Twelve spin-polarized electrons on Haldane's sphere at 2l = 27 with V₃ repulsion

N = 12 spin-polarized electrons share the 28 orbitals of one Landau level on a sphere, a finite shell with l = 27/2. That is one flux quantum above the value 2l = (5/2) N − 4 of Jain's ν = 2/5 state. With n_m the number of pairs of angular momentum 2l − m (m odd), and Haldane's pseudopotentials V_m as coefficients,
H = n₃.
Bound the ground-state energy E.

Bounds are rounded outwards (lower ones down, upper ones up). Gaps come from the printed numbers.

The 14 numbers n_m ≥ 0 sum to 66. Spread evenly over the pair states they give 8.56, the mean energy of all 3.0×10⁷ states. The occupations 1110000000000011111111100000 of the L_z orbitals give E ≤ 5.26. An unrestricted determinant (0.2 s) gives E ≤ 4.88. The best vector in 553,981 occupation states (55 s) gives E ≤ 3.19. Gaps to the best upper bound are given as shares of the 5.37 gained below that mean.

Minimizing ⟨H⟩ over mean n_m, under conditions that every state obeys, bounds E from below. The rank-k density multipole has the square G_k = 12 + 2 Σ R_k(m) n_m ≥ 0, where the 6j symbol in R_k(m) = 28(−1)^m{27/2 27/2 27−m; 27/2 27/2 k} makes it a polynomial in x = (27 − m)(28 − m)/391.5 − 1: R₁ = x, R₂ = (783 x² + 2 x − 261)/520.
The G_k with k ≤ 20 leave the bound at the trivial 0. So does the full linear program, which leaves a gap of 59%.

For cubic O, O†O + OO† has no three-body part, so it constrains the n_m too. Its positivity for O = a†a†a† (T1: 36 blocks up to 5×5, 60 ms) leaves the bound as it is. Adding O = a†a†a (T2: 40 blocks up to 14×14, 0.2 s) gives 1.78 (gap 26%). In all, 1.78 ≤ E ≤ 3.19, with the lower bound from the run with T2, whose own certificate isn't printed.

The mean n_m for m ≤ 19 at each optimum, and the structure factor from all the unrounded n_m (uncertified):
m | x | spread evenly | linear program | + T1, T2 | best trial
1 | 0.79 | 9.25 | 9.17 | 7.75 | 7.83
3 | 0.53 | 8.56 | 0 | 1.79 | 3.19
5 | 0.29 | 7.86 | 10.64 | 13.70 | 11.99
7 | 0.07 | 7.16 | 8.16 | 6.35 | 6.53
9 | −0.13 | 6.46 | 10.88 | 11.06 | 9.79
11 | −0.31 | 5.76 | 13.46 | 6.48 | 6.44
13 | −0.46 | 5.06 | 0 | 2.67 | 4.03
15 | −0.60 | 4.37 | 2.78 | 4.28 | 4.42
17 | −0.72 | 3.67 | 0.02 | 3.19 | 3.45
19 | −0.82 | 2.97 | 1.77 | 1.53 | 2.37
G_k/12 for k = 1, …, 12, linear program: 0, 0, 0.74, 2.29, 0, 0, 0.76, 0, 0.30, 1.46, 1.07, 1.36.
+ T1, T2: 0.01, 0.11, 0.44, 1.72, 0.66, 0.47, 0.33, 0.31, 0.50, 0.88, 1.70, 0.95.
Best trial: 0.03, 0.16, 0.65, 1.33, 0.70, 0.51, 0.40, 0.39, 0.53, 0.88, 1.35, 0.93.

Adding ⟨H⟩ ≤ 3.19 and extremizing each quantity proves that every ground state has 6.30 ≤ ⟨n₁⟩ ≤ 10.03, 3.18 ≤ ⟨G₁₁⟩ ≤ 24.34 and G₁ ≤ 6.65. As L(L + 1) = 195.75 G₁, its angular momentum is L ≤ 35, out of a possible 96.